Rabi model: bounds on ⟨σz⟩

A doublet (σz = ±1, σ₊ = σ₋† = |↑⟩⟨↓|) couples to an untruncated oscillator a. In units of a's quantum,
H = a†a + σz + (a + a†)(σ₊ + σ₋).
Enclose ⟨σz⟩ in the lowest of the states that H connects to |0,↓⟩ (no quanta).

Bounds are rounded outwards (lower ones down, upper ones up), and pivots are rounded down. Widths come from the printed numbers.

aσ₊ annihilates |0,↓⟩, and a†σ₊ and a†σ₋ alternately generate |0,↓⟩, |1,↑⟩, |2,↓⟩, |3,↑⟩, |4,↓⟩, …. In this chain d(n) = ⟨n|H|n⟩ and β(n) = ⟨n−1|H|n⟩², counting sites from 0.
|2j,↓⟩: d(2j) = 2j − 1, β(2j) = 2j.
|2j+1,↑⟩: d(2j+1) = (2j+1) + 1 = 2j + 2, β(2j+1) = 2j+1.
Thus d = −1, 2, 1, 4, 3, 6, 5, 8, … and β = 0, 1, 2, 3, 4, 5, 6, 7, ….

The lowest state is a trial state for H + εσz, whose lowest level therefore obeys E(ε) ≤ E(0) + ε⟨σz⟩. So E(0) is needed from above, and E(±ε) from below. The state ψ = (100, −44, 35, −14, 8, −3, 1) has Σψ² = 13431 and Σdψ² = −10000 + 3872 + 1225 + 784 + 192 + 54 + 5 = −3868, and the links subtract 2(4400√1 + 1540√2 + 490√3 + 112√4 + 24√5 + 3√6) ≥ 15423.2, so ⟨H⟩ ≤ (−3868 − 15423.2)/13431 ≤ −1.4363. Its own value of σz, (−10000 + 1936 − 1225 + 196 − 64 + 9 − 1)/13431 ≈ −0.681, is no bound.

For ε = 0.05, d(2j) = 2j − 1.05 and d(2j+1) = 2j + 2.05. For any weight q > 0, a link can lower the energy by at most qψ(n)² + (β/q)ψ(n−1)², by a completed square. So H ≥ diag R, with R(n) = d(n) − q(n) − β(n+1)/q(n+1) and q(0) = 0. The weights q(2j) = 0.625(2j) and q(2j+1) = 0.625(2j+1) give
R(2j) = 2j − 1.05 − 0.625(2j) − 1.6 = 0.75j − 2.65,
R(2j+1) = 2j + 2.05 − 0.625(2j+1) − 1.6 = 0.75j − 0.175.
Beyond site 6, R(n) ≥ R(8) = 0.35 ≥ x = −1.4715, so there the pivots of H − x, eliminated inwards by p(n) = d(n) − x − β(n+1)/p(n+1), are at least q(n). From q(7) = 4.375, rounding down:
p(6): 6.4215 − 7/4.375 → 4.8215
p(5): 7.5215 − 6/4.8215 → 6.277
p(4): 4.4215 − 5/6.277 → 3.6249
p(3): 5.5215 − 4/3.6249 → 4.418
p(2): 2.4215 − 3/4.418 → 1.7424
p(1): 3.5215 − 2/1.7424 → 2.3736
p(0): 0.4215 − 1/2.3736 → 0.0001
All are positive, so E(0.05) ≥ −1.4715.

For ε = −0.05, d(2j) = 2j − 0.95 and d(2j+1) = 2j + 1.95. The same q gives R(2j) = 0.75j − 2.55 and R(2j+1) = 0.75j − 0.275. Beyond site 6, R(n) ≥ R(8) = 0.45 ≥ x = −1.403, and from q(7) = 4.375:
p(6): 6.453 − 7/4.375 → 4.853
p(5): 7.353 − 6/4.853 → 6.1166
p(4): 4.453 − 5/6.1166 → 3.6355
p(3): 5.353 − 4/3.6355 → 4.2527
p(2): 2.453 − 3/4.2527 → 1.7475
p(1): 3.353 − 2/1.7475 → 2.2085
p(0): 0.453 − 1/2.2085 → 0.0002
So E(−0.05) ≥ −1.403.

Hence ⟨σz⟩ ≥ (−1.4715 + 1.4363)/0.05 = −0.704 and ⟨σz⟩ ≤ (−1.4363 + 1.403)/0.05 = −0.666. With more digits in the energies:
last site kept | ε | lower | upper | width/range of σz
3 | ±0.1 | −0.90 | −0.43 | 0.24
3 | ±0.01 | −2.78 | 1.44 | 2.1
3 | ±0.001 | −21.7 | 20.4 | 21
6 | ±0.1 | −0.704 | −0.664 | 0.020
6 | ±0.01 | −0.704 | −0.666 | 0.019
6 | ±0.001 | −0.86 | −0.51 | 0.18
12 | ±0.1 | −0.703 | −0.666 | 0.019
12 | ±0.01 | −0.6871 | −0.6835 | 0.0018
12 | ±0.001 | −0.68548 | −0.68511 | 1.9e-4

The curvature −E″(0) ≈ 0.36 adds about 0.36|ε| to the width at small ε, while errors in the energies are divided by |ε|. From the row with last site 12 and ε = ±0.001, −0.68548 ≤ ⟨σz⟩ ≤ −0.68511.